From density inequalities to an energy bound: Am³⁺

The americium ion Am³⁺ has 92 electrons and a fixed nucleus, with H = Σᵢ(−½∇ᵢ² − 95/rᵢ) + W (continuum, nonrelativistic, atomic units), where W sums 1/rᵢⱼ over 4186 pairs. A state with density ρ has kinetic energy T ≥ K∫ρ^(5/3) with K = 2.235 (Lieb–Thirring, with Frank, Hundertmark, Jex and Nam's constant), and ⟨W⟩ ≥ D(ρ) − C∫ρ^(4/3) with C = 1.68 (Lieb–Oxford), where D is the Hartree energy. Use them to bound Am³⁺'s lowest energy E.

Bounds are rounded outwards (lower ones down, upper ones up). Gaps and percentages come from the printed numbers.

The Hartree–Fock determinant [Rn] 5f⁶ ⁷F gives E ≤ −27694. It has T = 27694 against K∫ρ^(5/3) = 20618, and a repulsion 454 below its Hartree energy against the allowance C∫ρ^(4/3) = 996 (ρ spherically averaged). So Lieb–Thirring gives away 7076, or 26% of T, and Lieb–Oxford 542.

Without W, Lieb–Thirring gives E ≥ −1.471 × 95² × 92^(1/3) ≥ −59932, where the exact shells give −95²(2/2 + 8/8 + 18/18 + 32/32 + 32/50) ≥ −41876. To keep W, use D(ρ) ≥ ∫Vρ − D(σ), which drops D(ρ − σ) ≥ 0. Here σ is a sum of Gaussians of charges q and radii a, with the potential V = Σq erf(r/a)/r. Then E ≥ 92μ − D(σ) + ∫min[Kρ^(5/3) − Cρ^(4/3) − (95/r − V + μ)ρ], minimized over ρ at each point. With (q, a) = (2.6, 0.011), (13.6, 0.052), (35.5, 0.17), (38.8, 0.54) and μ = −2.8, E ≥ −41984. That is still 108 below the bare shells.

Instead, apply Lieb–Thirring only to a share ε of T, just to tame the concave term, and keep the rest exact. As f(ρ) = εKρ^(5/3) − Cρ^(4/3) ≥ −C²ρ/(4εK), that costs about εT + 92C²/(4εK) = 27694ε + 29.0/ε, which suggests ε ≈ 0.032. The full bound is best at ε = 0.032, which leaves 92 electrons in h = −0.484∇² − 95/r + V − C²/(0.128K), a shift of about 9.87. Then (q, a) = (1.2, 0.009), (5.3, 0.036), (16.3, 0.099), (37.7, 0.28), (29.7, 0.9) gives D(σ) ≤ 10703.91 (the unrounded sum of self-energies near 63.8, 311, 1071, 2025, 391 and cross terms near 193, 222, 182, 44.7, 925, 799, 197, 2335, 603, 1340) and, per electron, the lower bounds 1s² −4057.47, 2s² −712.58, 2p⁶ −689.65, 3s² −188.16, 3p⁶ −176.99, 3d¹⁰ −156.10, 4s² −55.49, 4p⁶ −50.37, 4d¹⁰ −40.84, 4f¹⁴ −27.71, 5s² −20.59, 5p⁶ −18.59, 5d¹⁰ −15.06, 6s² −12.17, 6p⁶ −11.68, 5f⁶ −11.12, so E ≥ −18351.26 − 10703.91 ≥ −29056.

A better line under f is a tangent to its convex envelope g, taken at the local value of σ: f(ρ) ≥ g(σ) + g′(σ)(ρ − σ). For ε = 0.047, g = f above ρ = (C/(2εK))³ = 511, where the determinant has about 24 electrons. Now h = −0.4765∇² − 95/r + V + g′(σ), with (q, a) = (0.17, 0.0047), (1.2, 0.011), (5.5, 0.038), (15.5, 0.1), (37.3, 0.27), (30.7, 0.88). The tables give its terms at a few radii (adding V's parts as rounded), and then its filled levels beside the unscreened ones.

r | σ | V | g′(σ)
0.01 | 93900 | 17 + 96 + 160 + 174 + 156 + 39 = 642 | 260
0.03 | 12600 | 6 + 40 + 135 + 170 + 155 + 39 = 545 | 42.7
0.1 | 1350 | 2 + 12 + 55 + 131 + 149 + 39 = 388 | −3.37
0.3 | 107 | 0.6 + 4.0 + 18.3 + 51.7 + 109.9 + 37.9 = 222.4 | −6.72
1 | 2.22 | 0.2 + 1.2 + 5.5 + 15.5 + 37.3 + 27.4 = 87.1 | −6.72
3 | under 0.001 | 0.06 + 0.40 + 1.83 + 5.17 + 12.43 + 10.23 = 30.12 | −6.72

subshell | electrons | −95²/(1.906n²) | determinant's orbital energy | level ≥
1s | 2 | −4735 | −3973 | −3899.33
2s | 2 | −1184 | −701 | −691.29
2p | 6 | −1184 | −678 | −671.05
3s | 2 | −526 | −182 | −182.17
3p | 6 | −526 | −171 | −172.12
3d | 10 | −526 | −150 | −153.16
4s | 2 | −296 | −48.9 | −51.69
4p | 6 | −296 | −43.6 | −46.89
4d | 10 | −296 | −33.8 | −37.80
4f | 14 | −296 | −20.1 | −25.02
5s | 2 | −189 | −12.0 | −17.21
5p | 6 | −189 | −9.82 | −15.28
5d | 10 | −189 | −5.94 | −11.85
6s | 2 | −132 | −2.60 | −8.91
6p | 6 | −132 | −1.89 | −8.44
5f | 6 | −189 | −1.72 | −7.92

With D(σ) ≤ 10794.69 (the unrounded sum of self-energies near 2.45, 52.2, 318, 958, 2056, 427 and cross terms near 19.2, 27.6, 29.7, 26.5, 6.69, 188, 209, 187, 47.2, 899, 849, 216, 2266, 606, 1404) and ∫[σg′(σ) − g(σ)] ≤ 376.15, E ≥ −17609.78 − 10794.69 − 376.15 ≥ −28781. Other shares, with σ refitted, give:

ε | constant shift: E ≥ | tangent: E ≥ | gain
0.01 | −30426 | −30419 | 7
0.02 | −29255 | −29187 | 68
0.09 | −30264 | −28970 | 1294
0.2 | −34203 | −29799 | 4404

Evaluating each step in the determinant splits the gap (uncertified):

step | constant, ε = 0.032 | tangent, ε = 0.047
Lieb–Oxford | 542 | 542
Lieb–Thirring on εT | 226 | 333
replacing f by a line | 572 | 197
D(ρ − σ) | 3 | 3
the rest (orbital relaxation, mesh and rounding) | 19 | 12

The pointwise, constant and tangent bounds miss the determinant by 52%, 4.9% and 3.9% of its energy. In the last, Lieb–Oxford causes 50% of the gap. The bound −28781 closes 92% of the bare shells' gap. Onsager's smearing, which needs no share of T, gives the best bound, E ≥ −28136. The pointwise, constant and tangent bounds took 0.4, 1 and 7 seconds, but the constant one started from the σ of Onsager's bound, which took 5.